Gap of an XYZ ferromagnet at its factorizing field on the anisotropic triangular lattice

Spins ½ sit on the anisotropic triangular lattice (each site has 4 slanted bonds and 2 horizontal bonds). H sums a term h over the bonds: P + 3Q on slanted bonds and 2P + 2Q on horizontal bonds, where P projects on 3|↑↑⟩ − 5|↓↓⟩ and Q on the singlet. Bound the least nonzero level Δ in the limit of large tori.

All bounds are rounded outwards (lower ones down, upper ones up). The percentage width comes from the printed bounds.

In Pauli matrices, h = 1 − (33/34)XX′ − (9/17)YY′ − (1/2)ZZ′ − (2/17)(Z + Z′) on slanted bonds and h = 1 − (16/17)XX′ − (1/17)YY′ − (4/17)(Z + Z′) on horizontal bonds. The two uniform products of |↑⟩ ± (√15/5)|↓⟩ have zero energy, and overlap by 1/4 per site.

Upper bounds. Call one ground state's spin 0 and the orthogonal spin 1. Then h on slanted bonds gives 01 the energy 33/17 and 11 the energy 2/17, with amplitude −18/17 for 01 ↔ 10 and −√15/17 for 01 ↔ 11; h on horizontal bonds gives 01 the energy 32/17 and 11 the energy 4/17, with amplitude −2/17 for 01 ↔ 10 and −2√15/17 for 01 ↔ 11. Waves of a few flips become orthogonal to both ground states on large tori. One flip spread evenly over all sites costs 4 × 15/17 + 2 × 30/17 = 120/17. The normalized uniform waves of one flip, two on slanted bonds and two on horizontal bonds have the matrix [[120/17,−2√30/17,−4√15/17], [−2√30/17,324/17,−36√2/17], [−4√15/17,−36√2/17,332/17]], whose lowest level gives Δ ≤ 6.93. Bloch waves of all configurations within 1, 2 moves of one flip (4, 21 per cell, 0.05 s) give 6.93, 6.92, and 98.1% of the best one's weight is on single flips. Allowing up to 5 moves gains nothing in the first 3 digits.

Lower bounds come from H² ≥ γH. In H², products of disjoint bonds are ≥ 0, and adjacent ones obey {h,h′} ≥ −c(h + h′), with c set by the worse parity sector of three spins:
horizontal then horizontal, on ↑↑↑, ↓↓↑, ↓↑↓, ↑↓↓: h + h′ = [[18,−15,0,−15], [−15,42,−17,0], [0,−17,34,−17], [−15,0,−17,42]]/17, {h,h′} = [[162,−390,510,−390], [−390,850,−714,514], [510,−714,578,−714], [−390,514,−714,850]]/289, c = 8/17
horizontal then slanted, on ↓↑↑, ↑↓↑, ↑↑↓, ↓↓↓: h + h′ = [[43,−34,0,−15], [−34,85,−51,0], [0,−51,69,−30], [−15,0,−30,75]]/34, {h,h′} = [[153,−510,546,−315], [−510,867,−663,510], [546,−663,459,−570], [−315,510,−570,625]]/289, c = 0.6249 ≤ 5/8
slanted then slanted, on ↓↑↑, ↑↓↑, ↑↑↓, ↓↓↓: h + h′ = [[60,−51,0,−15], [−51,102,−51,0], [0,−51,60,−15], [−15,0,−15,50]]/34, {h,h′} = [[459,−1530,1413,−570], [−1530,2601,−1530,765], [1413,−1530,459,−570], [−570,765,−570,625]]/578, c = 159/170
Also h ≤ h² ≤ 3h on slanted bonds and h² = 2h on horizontal bonds. So the weakest bonds, the slanted ones, are left with γ = 1 − 6 × 159/170 − 4 × 5/8 ≈ −7.1, which proves nothing.

Knabe's argument squares the star of bonds at each site, which counts each adjacent pair once and each h² twice. The star of 6 has gap ≥ 1.455. Then the weakest bonds, the slanted ones, are left with γ = 1.455 + 1.455 − 3 ≈ −0.090, which proves nothing.
The triangles of bonds have gap (66 − √1054)/17 ≥ 1.972. Square each instead, correct the count of h², and pay c for the adjacent pairs left over. Then the weakest bonds, the slanted ones, are left with γ = 2 × 1.972 − 3 − 4 × 159/170 − 2 × 5/8 ≈ −4.0, which proves nothing.

A semidefinite program instead splits H² − γH, sharing out its nearby products and each P and Q among clusters so that every cluster's operator is ≥ 0:
clusters added | shapes so far | unknown weights | Δ ≥ | seconds
three connected sites | 5 | 14 | 0.501 | 0.1
a site with its neighbours and all their mutual bonds | 6 | 43 | 6.46 | 0.3
all connected sets of 4 | 22 | 183 | 6.46 | 0.4
all connected sets of 5 | 77 | 1054 | 6.71 | 4
Without the products of disjoint bonds, the last row would give 2.97.

So 6.71 ≤ Δ ≤ 6.92, a width of 3.0% of the upper bound.